# Decoupling the two spins with squares of Cholesky vectors: 4 electrons in 4 orbitals of dihydroxycarbene

Dihydroxycarbene (CH₂O₂, SMILES O[C]O, with its heavy atoms numbered from the left). Bond lengths in Å: O3–H5 0.99. We keep 4 electrons in 4 localized RHF/6-31G* orbitals, and freeze the other 20. Filled in the mean field: 1 = σ(O3–H5), 2 = sp(C). Empty: 3 = p(C), 4 = σ*(O3–H5). The exchange integrals (pq|pq) listed below are rounded up, to keep the repulsion positive.

H = Σ h_pq E_pq + ½ Σ (pq|rs) (E_pq E_rs − δ_qr E_ps), where E_pq = a†_p↑ a_q↑ + a†_p↓ a_q↓. It is defined by these rounded integrals, in units of 10 millihartree, with h_pq = h_qp and (pq|rs) = (qp|rs) = (rs|pq). Any others are zero.
h11 = −234, h22 = −164, h33 = −141, h44 = −123, h12 = 6, h14 = −17
(11|11) = 82, (11|22) = 27, (11|33) = 34, (11|44) = 70, (22|22) = 65, (22|33) = 52, (22|44) = 26, (33|33) = 57, (33|44) = 31, (44|44) = 67
(12|12) = 1, (13|13) = 1, (14|14) = 19, (23|23) = 8, (24|24) = 2, (34|34) = 1
(11|12) = −1, (11|14) = 9, (11|24) = −4, (22|12) = −1, (22|14) = 4, (22|24) = 6, (33|12) = −1, (33|14) = 6, (33|24) = 3, (44|14) = 2, (44|24) = −4
(12|14) = −2, (14|24) = 1, (23|34) = 1

Proved bounds are rounded outwards, and the gaps between them come from the printed numbers. Means, estimates and other approximate numbers below are rounded one at a time, so a list of them can miss its exact total in the last digit, and one that shows as zero may just be small. The bounds and gains that are used to compare choices come from unrounded coefficients, so a proof with rounded ones can differ from them. Choices that are combined are tuned again together, so their gains do not simply add.

The aim is to bound the lowest energy E of 4 electrons from below. Every level has a state with two electrons of each spin. One spin then has 6 states, against 36 for both together. So the plan is to pay for the repulsion between opposite spins with squares, and to solve what is left for each spin exactly.

## A trial state

H is small enough to diagonalize numerically, so we use the ground state and its energy to choose a short trial state, allowing up to seven configurations and 26 determinants in all. For an upper bound, mix these configurations, where |2200⟩ means a†_1↑ a†_1↓ a†_2↑ a†_2↓ acting on the vacuum, and so on:
φ1 = |2200⟩
φ2 = |0202⟩
φ3 = |2020⟩
φ4 = |0022⟩
The determinant |2200⟩ has the energy −2·234 − 2·164 + 82 + 65 + 4·27 − 2·1 = −543. By the Slater–Condon rules, the lower triangle of ⟨φi|H + 543|φj⟩ is
φ1: 0
φ2: 19, 201
φ3: 8, 0, 66
φ4: 0, 8, 19, 261
Take ψ = 100 φ1 − 9 φ2 − 12 φ3 + φ4. Then ⟨ψ|H + 543|ψ⟩ = −27954 and ⟨ψ|ψ⟩ = 10226, so E ≤ −543 − 27954/10226 ≤ −545.73.

## The repulsion between the spins

For one spin, let δn1 be the occupation of orbital 1 less its value in φ1, let T12 = a†_1 a_2 + a†_2 a_1, and so on, and let X_pq be δn_p for p = q and T_pq for p < q. Then
H = −201 + H↑ + H↓ + C, with C = Σ (pq|rs) X_pq↑ X_rs↓.
Here H↑ has all the terms that act only on up electrons, along with the mean field of the down electrons in φ1, and likewise H↓. Eliminate δn4, since the δn add up to zero, and factorize C by Cholesky's method, each time taking the largest remaining diagonal element among the T that excite φ1. With the vectors rounded, and their weights lowered to keep the rest positive,
C = 18.8 L1↑ L1↓ + 7.9 L2↑ L2↓ + 1.9 L3↑ L3↓ + 0.9 L4↑ L4↓ + C′
L1 = T14 + 0.37 δn1 + 0.11 δn2 + 0.21 δn3 − 0.11 T12 + 0.05 T24
L2 = T23 + 0.13 T34
L3 = T24 − 0.18 δn1 + 5.07 δn2 + 3.48 δn3 + 0.05 T12 + 0.03 T14
L4 = T13
Exact elimination shows that the matrix of C′ is positive too, so C′ is a sum of more such terms.

## The plain squares

The square (L↑ + L↓)² shows that L↑ L↓ ≥ −½ L↑² − ½ L↓². Using this for every term cancels the repulsion within each spin too, and leaves each spin the one-electron operator
F = −186 − 67.5 δn1 − 18 δn2 − 2.5 δn3 + 24.5 δn4 + 2.5 T12 + 3.5 T14 + 3.5 T24
Its lowest eigenvalue, rounded down and checked in exact arithmetic, gives Onsager's bound, E ≥ −201 − 2·186.44 = −573.88, which is about 28.15 below the upper bound. In φ1, each T_ia from a filled to an empty orbital has ⟨T_ia²⟩ = 1, so these squares have the mean Σ (ia|ia) = 1 + 19 + 8 + 2 = 30.

## Squares that nearly vanish

Let A be the anti-Hermitian partner of L, with a†_i a_a − a†_a a_i in place of each such T_ia, and no other terms. Then L + A annihilates φ1. For any w > 0 and any y,
w |L↑ + y A↑ + L↓/4w|² = ½ L↑ L↓ + w |L↑ + y A↑|² + L↓²/16w,
where |B|² = B†B, and the same square with the spins exchanged pays for the other half. The plain square has w = ¼ and y = 0. With y near 1, a larger w lowers φ1 less, but lowers the state that L excites more. Suppose that L has the weight K, and that the state excited by its first T lies Δ above φ1 in F. If nothing else mattered, the best values would be w = √(Δ² + K²)/4K and y = Δ/√(Δ² + K²), and would raise the bound by K + Δ − √(Δ² + K²).

That estimate takes each vector alone, and ignores all other states and terms. The last column is what each really adds to those above it, with every w and y tuned (computed, not proved).

| vector | K | Δ | estimated w | estimated gain | computed gain |
| --- | --- | --- | --- | --- | --- |
| L1 | 18.8 | 92 | 1.2 | 16.90 | 16.12 |
| L2 | 7.9 | 15.5 | 0.6 | 6.00 | 5.67 |
| L3 | 1.9 | 42.5 | 5.6 | 1.86 | 2.81 |
| L4 | 0.9 | 65 | 18.1 | 0.89 | 0.69 |

Treat L1, L2, L3 and L4, and keep the plain squares for the rest. Each spin is then left with the matrix F − Σ K (w |L + y A|² + L²/16w − ½ L²). Rounding can spoil the best w and y, so for a proof we tune them three times, with different safety margins, and keep the best rounded set.
Tuning gives (w, y) = (1.05, 0.99) for L1, (w, y) = (0.46, 0.84) for L2, (w, y) = (0.64, 1.12) for L3 and (w, y) = (1.35, 0.98) for L4. With one spin's occupations written in a row, the diagonal elements of its matrix are then about
1100: −173.8, 1010: −173.1, 0110: −131.1, 1001: −159.9, 0101: −162.8, 0011: −168.8
Its lowest eigenvector has a weight of about 1.00 on the mean field, and its lowest eigenvalue is at least −173.8. So E ≥ −201 − 2·173.8 = −548.6.

The lower bound is at most 2.87 below the upper bound. Evaluating each nonnegative part in ψ shows where that slack lies.

| part | slack |
| --- | --- |
| the squares for L1 | 0.23 |
| the squares for L2 | 0.81 |
| the squares for L3 | 0.57 |
| the squares for L4 | 0.08 |
| the plain squares for the rest of C | 0.90 |
| each spin's matrix, above its lowest eigenvalue | 0.27 |
| rounding of the total and of the rows above | 0.01 |

We also tried measuring each X in the squares from a new centre, found by a numerical search. A proof with the new centres raises the bound by only about 0.20, so keep the simpler one.

## Result

So −548.60 ≤ E ≤ −545.73 is proved for this Hamiltonian. The window is 2.87 wide (about 29 millihartree), against the 2.73 by which the upper bound lies below the mean-field determinant. Diagonalizing in floating point gives E ≈ −545.79, which isn't part of the proof.

# The same method for one C–C σ bond and two C–O π bonds of glyoxylic acid with its C2–C3 bond stretched to 2.30 Å

Glyoxylic acid (C₂H₂O₃, SMILES O=CC(=O)O, with its heavy atoms numbered from the left), with its C2–C3 bond stretched from 1.53 to 2.30 Å. Bond lengths in Å: O1–C2 1.19; C3–O4 1.20. We keep 6 electrons in 6 localized RHF/6-31G orbitals, and freeze the other 32. Filled in the mean field: 1 = σ(C2–C3), 2 = π(O1–C2), 3 = π(C3–O4). Empty: 4 = π*(O1–C2), 5 = π*(C3–O4), 6 = σ*(C2–C3). The exchange integrals (pq|pq) listed below are rounded up, to keep the repulsion positive.

H = Σ h_pq E_pq + ½ Σ (pq|rs) (E_pq E_rs − δ_qr E_ps), where E_pq = a†_p↑ a_q↑ + a†_p↓ a_q↓. It is defined by these rounded integrals, in millihartree, with h_pq = h_qp and (pq|rs) = (qp|rs) = (rs|pq). Any others are zero.
h11 = −2236, h22 = −2036, h33 = −2064, h44 = −1748, h55 = −1739, h66 = −1931, h16 = 32, h23 = −5, h24 = 55, h25 = −2, h34 = −1, h35 = −56, h45 = 13
(11|11) = 513, (11|22) = 286, (11|33) = 304, (11|44) = 339, (11|55) = 387, (11|66) = 465, (22|22) = 583, (22|33) = 149, (22|44) = 531, (22|55) = 170, (22|66) = 359, (33|33) = 609, (33|44) = 166, (33|55) = 502, (33|66) = 293, (44|44) = 562, (44|55) = 189, (44|66) = 406, (55|55) = 547, (55|66) = 354, (66|66) = 480
(12|12) = 6, (13|13) = 11, (14|14) = 14, (15|15) = 33, (16|16) = 144, (23|23) = 1, (24|24) = 166, (25|25) = 1, (26|26) = 10, (34|34) = 1, (35|35) = 143, (36|36) = 8, (45|45) = 1, (46|46) = 20, (56|56) = 22
(11|16) = −43, (11|23) = 3, (11|24) = −61, (11|25) = 2, (11|34) = −1, (11|35) = 74, (11|45) = 2, (22|16) = 87, (22|23) = −2, (22|24) = 100, (22|25) = −9, (22|34) = −6, (22|35) = 18, (22|45) = 1, (33|16) = −82, (33|23) = −1, (33|24) = −20, (33|25) = 6, (33|34) = 10, (33|35) = −110, (44|16) = 111, (44|23) = −1, (44|24) = −2, (44|25) = −8, (44|34) = −6, (44|35) = 21, (44|45) = 3, (55|16) = −123, (55|23) = 1, (55|24) = −23, (55|25) = 6, (55|34) = 8, (55|35) = 24, (55|45) = 4, (66|16) = 12, (66|23) = 1, (66|24) = −44, (66|25) = −1, (66|34) = −1, (66|35) = 49, (66|45) = 4
(12|13) = 2, (12|14) = −8, (12|15) = 3, (12|26) = 6, (12|36) = −1, (12|46) = −9, (12|56) = −2, (13|14) = −2, (13|15) = 18, (13|26) = 1, (13|36) = −7, (13|46) = −2, (13|56) = −14, (14|15) = −4, (14|26) = −9, (14|36) = 1, (14|46) = 15, (14|56) = 2, (15|26) = 1, (15|36) = −13, (15|46) = −3, (15|56) = −25, (16|24) = −27, (16|25) = −4, (16|34) = −4, (16|35) = −35, (23|24) = −3, (23|35) = 2, (24|25) = −1, (24|34) = −1, (24|35) = −3, (24|45) = −4, (26|46) = −8, (34|35) = −2, (35|45) = 4, (36|56) = 9, (46|56) = 2

The aim is to bound the lowest energy E of 6 electrons from below. Every level has a state with three electrons of each spin. One spin then has 20 states, against 400 for both together.

## A trial state

H is small enough to diagonalize numerically, so we use the ground state and its energy to choose a short trial state, allowing up to seven configurations and 26 determinants in all. For an upper bound, mix these configurations, where |↑2↓0↑↓⟩ means a†_1↑ a†_2↑ a†_2↓ a†_3↓ a†_5↑ a†_6↓ acting on the vacuum, and so on:
φ1 = |222000⟩
φ2 = |202200⟩
φ3 = |022002⟩
φ4 = |220020⟩
φ5 = |↑2↓0↑↓⟩ − |↑2↓0↓↑⟩ − |↓2↑0↑↓⟩ + |↓2↑0↓↑⟩
φ6 = |002202⟩
φ7 = |↑↓2↑0↓⟩ − |↑↓2↓0↑⟩ − |↓↑2↑0↓⟩ + |↓↑2↓0↑⟩
The determinant |222000⟩ has the energy −2·2236 − 2·2036 − 2·2064 + 513 + 583 + 609 + 4·286 + 4·304 + 4·149 − 2·6 − 2·11 − 2·1 = −8047. By the Slater–Condon rules, the lower triangle of ⟨φi|H + 8047|φj⟩ is
φ1: 0
φ2: 166, 819
φ3: 144, 0, 823
φ4: 143, 0, 0, 960
φ5: 96, 0, 14, 14, 2688
φ6: 0, 144, 166, 0, 0, 1614
φ7: 72, 18, 18, 0, −6, 72, 2500
Take ψ = 100 φ1 − 19 φ2 − 16 φ3 − 14 φ4 − 3 φ5 + 3 φ6 − 2 φ7. Then ⟨ψ|H + 8047|ψ⟩ = −863423 and ⟨ψ|ψ⟩ = 10874, so E ≤ −8047 − 863423/10874 ≤ −8126.4.

## The repulsion between the spins

For one spin, let δn1 be the occupation of orbital 1 less its value in φ1, let T12 = a†_1 a_2 + a†_2 a_1, and so on, and let X_pq be δn_p for p = q and T_pq for p < q. Then
H = −3183 + H↑ + H↓ + C, with C = Σ (pq|rs) X_pq↑ X_rs↓.
Eliminate δn6, since the δn add up to zero, and factorize C by Cholesky's method, each time taking the largest remaining diagonal element among the T that excite φ1. Stop at a limit of seven vectors. With the vectors rounded, and their weights lowered to keep the rest positive,
C = 162 L1↑ L1↓ + 140 L2↑ L2↓ + 128 L3↑ L3↓ + 32 L4↑ L4↓ + 13 L5↑ L5↓ + 4 L6↑ L6↓ + 3 L7↑ L7↓ + C′
L1 = T24 − 0.1 δn1 + 0.87 δn2 + 0.14 δn3 + 0.25 δn4 + 0.13 δn5 − 0.16 T16 − 0.02 T23 − 0.01 T25 − 0.01 T34 − 0.02 T35 − 0.02 T45
L2 = T35 + 0.17 δn1 − 0.2 δn2 − 1.11 δn3 − 0.19 δn4 − 0.17 δn5 − 0.25 T16 + 0.01 T23 − 0.01 T34 + 0.03 T45
L3 = T16 − 0.39 δn1 + 0.69 δn2 − 0.99 δn3 + 0.75 δn4 − 1.05 δn5 − 0.01 T24 − 0.03 T25 − 0.04 T34
L4 = T15 + 0.09 T12 + 0.55 T13 − 0.12 T14 + 0.03 T26 − 0.39 T36 − 0.09 T46 − 0.76 T56
L5 = T14 − 0.57 T12 + 0.01 T13 − 0.01 T15 − 0.66 T26 − 0.04 T36 + 1.08 T46 − 0.07 T56
L6 = T26 + 0.24 T12 + 0.13 T13 − 0.07 T14 − 0.01 T15 + 0.01 T36 + 0.31 T46 + 0.03 T56
L7 = T36 − 0.06 T12 − 0.04 T13 + 0.01 T14 − 0.17 T15 − 0.18 T46 − 0.17 T56
Exact elimination shows that the matrix of C′ is positive too, so C′ is a sum of more such terms.

## The plain squares

The square (L↑ + L↓)² shows that L↑ L↓ ≥ −½ L↑² − ½ L↓². Using this for every term cancels the repulsion within each spin too, and leaves each spin the one-electron operator
F = −2692 − 390.5 δn1 − 383.5 δn2 − 326.5 δn3 − 58 δn4 + 5.5 δn5 − 39 δn6 − 23 T16 − 4 T23 + 52 T24 − 3 T25 + 3.5 T34 − 62.5 T35 + 18 T45
Its lowest eigenvalue, rounded down and checked in exact arithmetic, gives Onsager's bound, E ≥ −3183 − 2·2713.2 = −8609.4, which is about 483.0 below the upper bound. In φ1, each T_ia from a filled to an empty orbital has ⟨T_ia²⟩ = 1, so these squares have the mean Σ (ia|ia) = 14 + 33 + 144 + 166 + 1 + 10 + 1 + 143 + 8 = 520.

## Squares that nearly vanish

The last column is what each really adds to those above it, with every w and y tuned (computed, not proved).

| vector | K | Δ | estimated w | estimated gain | computed gain |
| --- | --- | --- | --- | --- | --- |
| L1 | 162 | 325.5 | 0.6 | 123.9 | 119.8 |
| L2 | 140 | 332 | 0.6 | 111.7 | 123.7 |
| L3 | 128 | 351.5 | 0.7 | 105.4 | 92.8 |
| L4 | 32 | 396 | 3.1 | 30.7 | 19.3 |
| L5 | 13 | 332.5 | 6.4 | 12.7 | 17.1 |
| L6 | 4 | 344.5 | 21.5 | 4.0 | 2.1 |
| L7 | 3 | 287.5 | 24.0 | 3.0 | 1.9 |

Treat L1, L2, L3, L4 and L5, and keep the plain squares for the rest.
Tuning gives (w, y) = (0.41, 0.92) for L1, (w, y) = (0.45, 0.92) for L2, (w, y) = (0.51, 0.97) for L3, (w, y) = (0.47, 1.05) for L4 and (w, y) = (0.9, 1.17) for L5. With one spin's occupations written in a row, the lowest diagonal elements of its matrix are then about
111000: −2512, 110100: −2427, 101100: −2452, 110010: −2439, 011001: −2471, 010101: −2440, 001101: −2456, 010011: −2433
Its lowest eigenvector has a weight of about 0.80 on the mean field, and its lowest eigenvalue is at least −2526.9. So E ≥ −3183 − 2·2526.9 = −8236.8.

The lower bound is at most 110.4 below the upper bound.

| part | slack |
| --- | --- |
| the squares for L1 | 13.2 |
| the squares for L2 | 16.5 |
| the squares for L3 | 6.7 |
| the squares for L4 | 9.0 |
| the squares for L5 | 4.6 |
| the plain squares for the rest of C | 21.8 |
| each spin's matrix, above its lowest eigenvalue | 38.6 |

## Recentring

Each spin can now move away from the mean field without paying for the repulsion between the two spins' displacements. To make it pay, measure each X from a new centre x. Then
C = Σ (pq|rs) [(X↑ − x)_pq (X↓ − x)_rs + x_pq (X↑ + X↓ − x)_rs].
Treat the first term as before, with the same A, and give each spin its own linear term and half of the constant. The best centres are the means of the X in the lowest state, or mixture of states, that results.

In the present eigenvector, the largest means are about 0.20 for T16, −0.56 for T24 and 0.54 for T35. With every vector treated, and the centres tuned to suit, going back to the plain square would lose about 3.2 for L6 and 2.0 for L7 (computed, not proved). So treat the same vectors as before. For that choice, a numerical search leads to the centres −0.06 for δn1, −0.05 for δn2, −0.04 for δn3, 0.05 for δn4, 0.04 for δn5, 0.06 for δn6, 0.02 for T16, 0.02 for T23, −0.03 for T24, 0.04 for T25, −0.05 for T34, 0.05 for T35 and −0.03 for T45.
Tuning gives (w, y) = (0.55, 0.82) for L1, (w, y) = (0.55, 0.87) for L2, (w, y) = (0.51, 0.87) for L3, (w, y) = (0.76, 1.14) for L4 and (w, y) = (0.85, 1.05) for L5. With one spin's occupations written in a row, the lowest diagonal elements of its matrix are then about
111000: −2506, 101100: −2483, 110010: −2463, 100110: −2440, 011001: −2448, 001101: −2457, 010011: −2475, 000111: −2485
Its lowest eigenvector has a weight of about 0.99 on the mean field, and its lowest eigenvalue is at least −2506.9. So E ≥ −3183 − 2·2506.9 = −8196.8.

The lower bound is at most 70.4 below the upper bound.

| part | slack |
| --- | --- |
| the squares for L1 | 9.8 |
| the squares for L2 | 14.1 |
| the squares for L3 | 7.7 |
| the squares for L4 | 6.9 |
| the squares for L5 | 3.8 |
| the plain squares for the rest of C | 21.8 |
| each spin's matrix, above its lowest eigenvalue | 6.3 |

## Result

So −8196.8 ≤ E ≤ −8126.4 is proved for this Hamiltonian. The window is 70.4 millihartree wide, against the 79.4 by which the upper bound lies below the mean-field determinant. Diagonalizing in floating point gives E ≈ −8134.5, which isn't part of the proof.

# The same method for 6 electrons in 6 orbitals of glyoxylic acid with its C2–C3 bond stretched to 3.20 Å

Glyoxylic acid (C₂H₂O₃, SMILES O=CC(=O)O, with its heavy atoms numbered from the left), with its C2–C3 bond stretched from 1.53 to 3.20 Å. Bond lengths in Å: O1–C2 1.19; C3–O4 1.20. We keep 6 electrons in 6 localized RHF/6-31G orbitals, and freeze the other 32. Filled in the mean field: 1 = σ(C2–C3), 2 = π(O1–C2), 3 = π(C3–O4). Empty: 4 = π*(O1–C2), 5 = π*(C3–O4), 6 = σ*(O1–C2–C3). The exchange integrals (pq|pq) listed below are rounded up, to keep the repulsion positive.

H = Σ h_pq E_pq + ½ Σ (pq|rs) (E_pq E_rs − δ_qr E_ps), where E_pq = a†_p↑ a_q↑ + a†_p↓ a_q↓. It is defined by these rounded integrals, in units of 5 millihartree, with h_pq = h_qp and (pq|rs) = (qp|rs) = (rs|pq). Any others are zero.
h11 = −386, h22 = −384, h33 = −395, h44 = −314, h55 = −322, h66 = −353, h16 = −10, h24 = −1, h35 = −5
(11|11) = 88, (11|22) = 47, (11|33) = 58, (11|44) = 55, (11|55) = 75, (11|66) = 74, (22|22) = 120, (22|33) = 24, (22|44) = 105, (22|55) = 26, (22|66) = 71, (33|33) = 124, (33|44) = 26, (33|55) = 99, (33|66) = 51, (44|44) = 112, (44|55) = 29, (44|66) = 78, (55|55) = 110, (55|66) = 59, (66|66) = 82
(12|12) = 1, (13|13) = 3, (14|14) = 2, (15|15) = 8, (16|16) = 28, (24|24) = 32, (26|26) = 2, (35|35) = 28, (36|36) = 2, (46|46) = 4, (56|56) = 4
(11|16) = 15, (11|24) = −8, (11|35) = 14, (22|16) = −20, (22|24) = 22, (22|35) = 2, (33|16) = 17, (33|24) = −2, (33|35) = −23, (44|16) = −24, (44|24) = −2, (44|35) = 2, (55|16) = 27, (55|24) = −3, (55|35) = 6, (66|16) = −5, (66|24) = −4, (66|35) = 5
(12|14) = −1, (12|26) = −1, (12|46) = 1, (13|15) = 4, (13|36) = 1, (13|56) = 3, (14|26) = 1, (14|46) = −2, (15|36) = 2, (15|56) = 5, (16|24) = 4, (16|35) = 7, (26|46) = −1, (36|56) = 1

The aim is to bound the lowest energy E of 6 electrons from below. Every level has a state with three electrons of each spin. One spin then has 20 states, against 400 for both together.

## A trial state

H is small enough to diagonalize numerically, so we use the ground state and its energy to choose a short trial state, allowing up to seven configurations and 26 determinants in all. For an upper bound, mix these configurations, where |↑2↓0↑↓⟩ means a†_1↑ a†_2↑ a†_2↓ a†_3↓ a†_5↑ a†_6↓ acting on the vacuum, and so on:
φ1 = |222000⟩
φ2 = |022002⟩
φ3 = |202200⟩
φ4 = |220020⟩
φ5 = |↑2↓0↑↓⟩ − |↑2↓0↓↑⟩ − |↓2↑0↑↓⟩ + |↓2↑0↓↑⟩
φ6 = |2↑2↓00⟩ − |2↓2↑00⟩
φ7 = |002202⟩
The determinant |222000⟩ has the energy −2·386 − 2·384 − 2·395 + 88 + 120 + 124 + 4·47 + 4·58 + 4·24 − 2·1 − 2·3 = −1490. By the Slater–Condon rules, the lower triangle of ⟨φi|H + 1490|φj⟩ is
φ1: 0
φ2: 28, 128
φ3: 32, 0, 170
φ4: 28, 0, 0, 198
φ5: −18, −2, 0, −2, 436
φ6: 4, 0, −44, 0, 0, 212
φ7: 0, 32, 28, 0, 0, 0, 292
Take ψ = 100 φ1 − 20 φ2 − 19 φ3 − 13 φ4 + 3 φ5 − 5 φ6 + 4 φ7. Then ⟨ψ|H + 1490|ψ⟩ = −178612 and ⟨ψ|ψ⟩ = 11032, so E ≤ −1490 − 178612/11032 ≤ −1506.19.

## The repulsion between the spins

For one spin, let δn1 be the occupation of orbital 1 less its value in φ1, let T12 = a†_1 a_2 + a†_2 a_1, and so on, and let X_pq be δn_p for p = q and T_pq for p < q. Then
H = −590 + H↑ + H↓ + C, with C = Σ (pq|rs) X_pq↑ X_rs↓.
Eliminate δn6, since the δn add up to zero, and factorize C by Cholesky's method, each time taking the largest remaining diagonal element among the T that excite φ1. With the vectors rounded, and their weights lowered to keep the rest positive,
C = 31.8 L1↑ L1↓ + 27.8 L2↑ L2↓ + 25.4 L3↑ L3↓ + 7.9 L4↑ L4↓ + 1.9 L5↑ L5↓ + 1.5 L6↑ L6↓ + 1.4 L7↑ L7↓ + C′
L1 = T24 − 0.13 δn1 + 0.81 δn2 + 0.06 δn3 + 0.06 δn4 + 0.03 δn5 + 0.13 T16
L2 = T35 + 0.32 δn1 − 0.11 δn2 − δn3 − 0.11 δn4 + 0.04 δn5 + 0.25 T16
L3 = T16 + 0.71 δn1 − 0.68 δn2 + 1.12 δn3 − 0.72 δn4 + 1.23 δn5 − 0.01 T24
L4 = T15 + 0.5 T13 + 0.25 T36 + 0.63 T56
L5 = T14 − 0.5 T12 + 0.5 T26 − T46
L6 = T26 − 0.34 T12 + 0.03 T14 − 0.03 T46
L7 = T36 + 0.01 T13 + 0.02 T15 − 0.16 T56
Exact elimination shows that the matrix of C′ is positive too, so C′ is a sum of more such terms.

## The plain squares

The square (L↑ + L↓)² shows that L↑ L↓ ≥ −½ L↑² − ½ L↓². Using this for every term cancels the repulsion within each spin too, and leaves each spin the one-electron operator
F = −501 − 65 δn1 − 79.5 δn2 − 61.5 δn3 − 17 δn4 + 3 δn5 − 22 δn6 + 7.5 T16 + 14 T24 − 13 T35
Its lowest eigenvalue, rounded down and checked in exact arithmetic, gives Onsager's bound, E ≥ −590 − 2·507.79 = −1605.58, which is about 99.39 below the upper bound. In φ1, each T_ia from a filled to an empty orbital has ⟨T_ia²⟩ = 1, so these squares have the mean Σ (ia|ia) = 2 + 8 + 28 + 32 + 2 + 28 + 2 = 102.

## Squares that nearly vanish

The last column is what each really adds to those above it, with every w and y tuned (computed, not proved).

| vector | K | Δ | estimated w | estimated gain | computed gain |
| --- | --- | --- | --- | --- | --- |
| L1 | 31.8 | 62.5 | 0.6 | 24.18 | 22.52 |
| L2 | 27.8 | 64.5 | 0.6 | 22.06 | 25.82 |
| L3 | 25.4 | 43 | 0.5 | 18.46 | 16.95 |
| L4 | 7.9 | 68 | 2.2 | 7.44 | 2.23 |
| L5 | 1.9 | 48 | 6.3 | 1.86 | 1.92 |
| L6 | 1.5 | 57.5 | 9.6 | 1.48 | 0.50 |
| L7 | 1.4 | 39.5 | 7.1 | 1.38 | 0.46 |

Treat L1, L2, L3, L4 and L5, and keep the plain squares for the rest.
Tuning gives (w, y) = (0.37, 0.94) for L1, (w, y) = (0.5, 0.88) for L2, (w, y) = (0.35, 0.87) for L3, (w, y) = (0.32, 0.78) for L4 and (w, y) = (0.9, 1.08) for L5. With one spin's occupations written in a row, the lowest diagonal elements of its matrix are then about
111000: −468.0, 101100: −452.6, 110010: −458.7, 110001: −453.6, 011001: −465.1, 010101: −452.5, 001101: −454.5, 010011: −456.8
Its lowest eigenvector has a weight of about 0.73 on the mean field, and its lowest eigenvalue is at least −473.1. So E ≥ −590 − 2·473.1 = −1536.2.

The lower bound is at most 30.01 below the upper bound.

| part | slack |
| --- | --- |
| the squares for L1 | 4.01 |
| the squares for L2 | 3.47 |
| the squares for L3 | 3.21 |
| the squares for L4 | 3.28 |
| the squares for L5 | 0.69 |
| the plain squares for the rest of C | 4.71 |
| each spin's matrix, above its lowest eigenvalue | 10.65 |
| rounding of the total and of the rows above | −0.01 |

## Recentring

Each spin can now move away from the mean field without paying for the repulsion between the two spins' displacements. To make it pay, measure each X from a new centre x.

In the present eigenvector, the largest means are about −0.24 for T16, −0.65 for T24 and 0.63 for T35. With every vector treated, and the centres tuned to suit, going back to the plain square would lose about 1.03 for L6 and 0.79 for L7 (computed, not proved). So treat L6 too. For that choice, a numerical search leads to the centres −0.12 for δn1, −0.05 for δn2, −0.04 for δn3, 0.05 for δn4, 0.04 for δn5, 0.12 for δn6, −0.07 for T24 and 0.08 for T35.
Tuning gives (w, y) = (0.53, 0.83) for L1, (w, y) = (0.52, 0.82) for L2, (w, y) = (0.38, 0.75) for L3, (w, y) = (0.7, 1.12) for L4, (w, y) = (0.73, 1.18) for L5 and (w, y) = (0.8, 0.98) for L6. With one spin's occupations written in a row, the lowest diagonal elements of its matrix are then about
111000: −466.4, 101100: −458.9, 110010: −452.2, 011010: −449.1, 011001: −462.3, 001101: −462.0, 010011: −461.8, 000111: −461.7
Its lowest eigenvector has a weight of about 0.94 on the mean field, and its lowest eigenvalue is at least −466.65. So E ≥ −590 − 2·466.65 = −1523.3.

The lower bound is at most 17.11 below the upper bound.

| part | slack |
| --- | --- |
| the squares for L1 | 2.01 |
| the squares for L2 | 4.09 |
| the squares for L3 | 3.39 |
| the squares for L4 | 1.65 |
| the squares for L5 | 0.79 |
| the squares for L6 | 0.25 |
| the plain squares for the rest of C | 3.35 |
| each spin's matrix, above its lowest eigenvalue | 1.58 |

## Result

So −1523.30 ≤ E ≤ −1506.19 is proved for this Hamiltonian. The window is 17.11 wide (about 86 millihartree), against the 16.19 by which the upper bound lies below the mean-field determinant. Diagonalizing in floating point gives E ≈ −1508.38, which isn't part of the proof.